A nuclear rotor with two frozen quasiparticles at spin 31: bounds from sums of squares

A rigid core with rotational constants a_k = 5, 3, 2 carries a fixed angular momentum j = (11/2, 0, 9/2). Its energy is Σ a_k (S_k − j_k)², less the constant 191.75. On the 63 states of S = 31, with [S_x, S_y] = iS_z,
H = 5 S_x² + 3 S_y² + 2 S_z² − 55 S_x − 18 S_z.
Bound the lowest eigenvalue E.

Bounds are rounded outwards (lower ones down, upper ones up). Gaps and percentages come from the printed numbers, unless stated otherwise.

A coherent state along the unit vector n has ⟨S_x²⟩ = 945.5 n_x² + 15.5, so ⟨H⟩ = 4727.5 n_x² + 2836.5 n_y² + 1891 n_z² − 1705 n_x − 558 n_z + 155. At n = (0.27, 0, √0.9271), E ≤ 1255.16. At the unrounded minimum the curvatures of ⟨H⟩/S are 79.71 and 188.1, so harmonic fluctuations would lower its 1255.132 by (√188.1 − √79.71)²/4, to 1249.403 (uncertified). With m the projection on the unrounded best n, the states m = 30 and 29 lie 134 and 264 above m = 31, and |⟨31|H|29⟩| ≈ 38.6. Mixing m ≥ 29 gives E ≤ 1249.593, m ≥ 27 gives E ≤ 1249.243 and m ≥ 23 gives E ≤ 1249.218.

Berezin–Lieb. H is an integral over coherent-state projectors, which resolve the identity, of a function found by S_x → 32 n_x and S_x² → 32·32.5 n_x² − 16. So E is at least that function's minimum on the sphere. The function is 5200 n_x² + 3120 n_y² + 2080 n_z² − 1760 n_x − 576 n_z − 160. Adding −1778.4 (n² − 1) and completing squares, E ≥ −160 + 1778.4 − 880²/3421.6 − 288²/301.6 ≥ 1117.05.

Real squares. Adding −1.7 times the Casimir S_x² + S_y² + S_z² = 992 gives H − 1686.4 = 3.3 S_x² + 1.3 S_y² + 0.3 S_z² − 55 S_x − 18 S_z. Completing each square, E ≥ 1686.4 − 27.5²/3.3 − 9²/0.3 ≥ 1187.23. Equality would need the sharp values S_x ≈ 8.33, S_y = 0 and S_z = 30, against ΔS_x ΔS_y ≥ |⟨S_z⟩|/2 = 15.

Complex squares are positive too, and bring in the commutators:
A = 3.268 S_x + 2.029 iS_y − 27.4765, A†A = 10.679824 S_x² + 4.116841 S_y² − 179.586404 S_x − 6.630772 S_z + 754.95805225,
B = 0.268 S_z − 0.047 iS_y − 7.9855, B†B = 0.002209 S_y² + 0.071824 S_z² − 0.012596 S_x − 4.280228 S_z + 63.76821025.
With −1.732 times the Casimir,
H − 1718.144 = 3.268 S_x² + 1.268 S_y² + 0.268 S_z² − 55 S_x − 18 S_z = A†A/3.268 + B†B/0.268 + r S_y² − 27.4765²/3.268 − 7.9855²/0.268,
where r = 1.268 − 2.029²/3.268 − 0.047²/0.268 ≈ 1.4×10⁻⁵ > 0. So E ≥ 1718.144 − 27.4765²/3.268 − 7.9855²/0.268 ≥ 1249.187.

Diagonalization gives E ≤ 1249.21782, which is about 5.91 below the best coherent state's 1255.132. Gaps are shares of that 5.91. The ground state's unrounded moments give ⟨A†A/3.268⟩ ≈ 0.00040, ⟨B†B/0.268⟩ ≈ 0.029 and ⟨r S_y²⟩ ≈ 0.00034. The harmonic estimate is too high by 3.1%. The best sums of squares of polynomials of degree d in the spin give these bounds, beside the (uncertified) moments of their dual solutions. Each row has its own certificate, which isn't printed, so d = 1 can beat the rounded squares above.
d | operators | E ≥ | gap | ⟨S_x²⟩ | ⟨S_y²⟩ | ⟨S_z²⟩ | ⟨S_x⟩ | ⟨S_z⟩ | time
1 | 4 | 1249.18796 | 0.51% | 79.93 | 23.99 | 888.08 | 8.41 | 29.79 | 30 ms
2 | 9 | 1249.21781 | 0.00017% | 79.96 | 23.93 | 888.11 | 8.41 | 29.79 | 60 ms
exact | – | 1249.21781 | – | 79.96 | 23.93 | 888.11 | 8.41 | 29.79 | –

For other spins, with the linear terms multiplied by S/31, the energy, that scale and each method's gap are below. The row S = 31 uses the figures above, and the others unrounded ones.
S | E ≤ | scale | Berezin–Lieb | real squares | d = 1 | d = 2
15/2 | 94.08 | 1.47 | 2282% | 1012% | 1.5% | ≤0.01%
31/2 | 340.93 | 2.98 | 2251% | 1037% | 0.93% | ≤0.01%
31 | 1249.22 | 5.91 | 2236% | 1049% | 0.51% | 0.00017%
62 | 4767.61 | 11.8 | 2225% | 1053% | 0.26% | ≤0.01%